Bounds on the spin states of a ligand-bridged pair of spin-1 ions, with a hole

The cluster has five orbitals and five electrons, with model parameters in eV:
- ions A and B: orbitals d₁ and d₂ at ε = −2.8; U = 4, J = 0.6
- ligand L: orbital p at ε = 0; no interaction
Each atom has Σ εᵢnᵢ + U Σ nᵢ↑nᵢ↓, plus Kanamori's (U − 5J/2)nᵢnⱼ − 2J Sᵢ·Sⱼ + J(c†ᵢ↑c†ᵢ↓cⱼ↓cⱼ↑ + h.c.) for each pair of its orbitals. The hopping −t Σσ (c†ᵢσ cⱼσ + h.c.) has t = 1.2 for A(d₁)–L(p) and B(d₁)–L(p).

E(S) is this finite model's lowest energy with total spin S, measured from −6.8 eV, the rounded minimum without hopping. Which spin is lowest, and how much of the Hilbert space does a proof need?

Bounds are rounded outwards (lower ones down, upper ones up, after a tiny safety margin that can shift even round values). Unless stated otherwise, differences and percentages come from the printed numbers, and those marked ≤ are rounded up.

Write n(s) for an atom with n electrons and spin s. The atomic multiplets used below are
- A and B: 1(1/2) at −2.8; 2(1) at −3.4; 2(0) at −2.2; 3(1/2) at 0.6
- L: 0 for any filling

Sort the states of spin S into classes by the multiplet on each atom, merging classes that differ by a symmetry of the bond pattern. If a state's parts have lengths xₖ, then ⟨H⟩ ≥ Σ fₖxₖ² − 2Σ τₖₗxₖxₗ, where fₖ is class k's atomic energy and τₖₗ, for l < k, is the norm of the hopping between two classes. So this comparison matrix's lowest eigenvalue bounds E(S) from below. H also conserves the parity of the electron count in each of {A(d₁), L(p), B(d₁)}, A(d₂) and B(d₂), so each parity sector can have its own matrix, and E(S) is at least the least of their bounds. Numerically a lowest state lies in (odd, odd, odd) for S = 1/2, 3/2 and 5/2. There the matrix has eight classes for S = 1/2, five classes for S = 3/2 and one class for S = 5/2.

class | A L B | f | τ to earlier rows, S = 1/2 | τ to earlier rows, S = 3/2 | τ to earlier rows, S = 5/2 | x² at the bound, S = 3/2 | true weight
1 | 2(1) 1(1/2) 2(1) | 0 | – | – | – | 0.509 | 0.509
2 | 2(1) 2(0) 1(1/2) | 0.6 | 1.70 to 1 | 1.90 to 1 | no such state | 0.350 | 0.350
3 | 2(1) 1(1/2) 2(0) | 1.2 | 0.849 to 2 | 0.849 to 2 | no such state | 0.044 | 0.044
4 | 2(0) 2(0) 1(1/2) | 1.8 | 1.47 to 3 | no such state | no such state | – | –
5 | 2(0) 1(1/2) 2(0) | 2.4 | 1.20 to 4 | no such state | no such state | – | –
6 | 3(1/2) 0(0) 2(1) | 4 | 1.70 to 1, 0.849 to 3 | 1.90 to 1, 0.849 to 3 | no such state | 0.074 | 0.074
7 | 3(1/2) 1(1/2) 1(1/2) | 4.6 | 1.20 to 2, 1.20 to 4, 1.20 to 6 | 1.20 to 2, 1.20 to 6 | no such state | 0.023 | 0.023
8 | 3(1/2) 0(0) 2(0) | 5.2 | 1.47 to 3, 1.20 to 5, 1.20 to 7 | no such state | no such state | – | –

With their entries unrounded, the matrices' lowest eigenvalues are at least −2.2247, −2.2954 and −0.0001. Next, keep all states below a cut in f. Alone they give an upper bound. Keeping their coupling to the rest, whose own block is replaced by floors from its comparison matrix, gives a lower bound. For S = 3/2 the cuts keep 6, 12 and 24 of 24 states. The last row is a verified diagonalization, and the others took 0.2 s in all.

method | E(1/2) | E(3/2) | E(5/2)
classes by charge alone | ≥ −2.551 | ≥ −2.373 | ≥ −0.001
classes by multiplet | ≥ −2.476 | ≥ −2.411 | ≥ −0.001
classes by multiplet and parity | ≥ −2.225 | ≥ −2.296 | ≥ −0.001
cut at 1 eV | [−2.225, −1.423] | [−2.296, −1.620] | [−0.001, 0.001]
cut at 3 eV | [−2.142, −1.571] | [−2.296, −1.728] | [−0.001, 0.001]
cut at 6 eV | [−2.103, −2.102] | [−2.296, −2.295] | [−0.001, 0.001]
all states | [−2.1028, −2.1027] | [−2.2954, −2.2953] | [−0.0001, 0.0001]

For S = 3/2 the multiplet bound in the sector shown is tight to 10⁻⁶ eV before rounding. Finer classes needn't help: for S = 3/2, splitting the charge classes by multiplet lowers the bound. The ground state is a quartet, and the doublet is 192.5 to 192.7 meV higher. Given its upper bound, the rows down to classes by multiplet and parity already exclude the other spins shown.

With every hopping scaled, the bound by multiplet and parity and a numerical eigenvector give these brackets.

factor | E(1/2) | E(3/2) | E(5/2) | width/|E(3/2)|
0.25 | [−0.2691, −0.2678] | [−0.31748, −0.31747] | [−0.00001, 0.00001] | ≤0.01%
0.5 | [−0.805, −0.790] | [−0.90152, −0.90151] | [−0.00001, 0.00001] | ≤0.01%
1.5 | [−3.912, −3.590] | [−3.82336, −3.82335] | [−0.00001, 0.00001] | ≤0.01%
2 | [−5.919, −5.160] | [−5.41464, −5.41463] | [−0.00001, 0.00001] | ≤0.01%